A quantum dot of four unit cubes in two layers

Layer 1:
A ·
B ·

Layer 2:
· ·
C D

Layers are stacked along z, with x to the right and y up the page. Bound the lowest eigenvalue λ of the continuum −∇² in the union of A to D, with ψ = 0 on its surface. Is the seven-point finite-difference eigenvalue a bound here?

Bounds are rounded outwards (lower ones down, upper ones up). Gaps come from the printed bounds.

Enlarging the dot lowers λ, so the enclosing 2×2×2 box gives λ ≥ π²(1/4 + 1/4 + 1/4) ≥ 7.402. The ball of the same volume 4, with a radius just under 0.98475, lies lower too (Faber–Krahn), so λ ≥ π²/0.98475² ≥ 10.17. Along a wall-to-wall chord of length ℓ, the kinetic energy is at least π²/ℓ² per unit probability. Summed over the axis-parallel chords through a point, 1/ℓ² is 1/4 + 1/4 + 1 = 3/2 in B and C; 1/4 + 1 + 1 = 9/4 in A and D. So λ ≥ 3π²/2 ≥ 14.80.

A plane section, which costs at least its own lowest level (certified separately), can replace two of the chords. Each cube then pays for its section and for the chord normal to it.

normal | sections and their lower bounds | a cheapest cube | λ ≥
x | ABC 9.58; D 19.73 | C: 9.58 + π²/4 | 12.04
y | BCD 9.58; A 19.73 | B: 9.58 + π²/4 | 12.04
z | AB, CD 12.33 | B: 12.33 + π²/4 | 14.79

The inscribed 1×2×1 box AB gives λ ≤ 9π²/4 ≤ 22.21. A better trial state mixes the normalized ground states of three boxes, each extended by zero: u₁ on AB (1×2×1, level 22.21), u₂ on BC (1×1×2, level 22.21) and u₃ on CD (2×1×1, level 22.21). Where they overlap, (∫uᵢuⱼ, ∫∇uᵢ·∇uⱼ) is (0.360, 5.34) for u₁u₂ and u₂u₃. These are rounded to the safe side, and ψ = 7u₁ + 10u₂ + 7u₃ has ∫ψ² ≥ 298.8 and ∫|∇ψ|² ≤ 5892.78, so λ ≤ 19.73.

Hersch's method gives each shared face its own number p, and adds p∫ψ² over that face to the energy on one side and −p∫ψ² on the other, which changes nothing in total. Each cube then separates into intervals with these Robin coefficients at their ends (∞ at walls), and λ is at least the lowest cube's level. The table gives each interval's two coefficients and its ground state, with rounded constants and coordinates measured within the cube, and adds up the exact levels, each rounded down.

cube | x ends: ground state | y | z | level ≥
A | (∞, ∞): sin(πx) | (−1.7, ∞): sinh(1.55(1−y)) | (∞, ∞): sin(πz) | 9.86 − 2.42 + 9.86 = 17.30
B | (∞, ∞): sin(πx) | (∞, 1.7): sin(2.22y) | (∞, 0): sin(πz/2) | 9.86 + 4.94 + 2.46 = 17.26
C | (∞, 1.7): sin(2.22x) | (∞, ∞): sin(πy) | (0, ∞): cos(πz/2) | 4.94 + 9.86 + 2.46 = 17.26
D | (−1.7, ∞): sinh(1.55(1−x)) | (∞, ∞): sin(πy) | (∞, ∞): sin(πz) | −2.42 + 9.86 + 9.86 = 17.30

Hence λ ≥ 17.26, set by B and C, which beats the planes' 14.79. Subdividing tightens this. Each row below uses the optimal p on its grid for the lower bound, and Rayleigh–Ritz with piecewise triquadratic functions for the upper one. Graded parts grow as 1:3:5 from both ends.

parts per side | numbers p | functions | lower | upper | gap/upper | time
1 | 3 | 7 | 17.28 | 18.95 | 8.8% | 10 ms
2 equal | 60 | 135 | 17.66 | 18.68 | 5.5% | 20 ms
4 equal | 624 | 1519 | 18.08 | 18.53 | 2.4% | 0.1 s
4 graded | 624 | 1519 | 18.19 | 18.51 | 1.7% | 0.1 s
6 graded | 2268 | 5687 | 18.32 | 18.48 | 0.87% | 0.4 s

On a box, the seven-point Laplacian always underestimates λ. On this region it gives, in floating point:

spacing | inner points | eigenvalue | verdict
1/2 | 7 | 16.61 | too low
1/3 | 44 | 17.83 | too low
1/4 | 135 | 18.21 | too low
1/6 | 575 | 18.43 | inside the enclosure
1/8 | 1519 | 18.48 | inside the enclosure
1/12 | 5687 | 18.50 | too high

It errs on both sides, so it is no bound of either kind.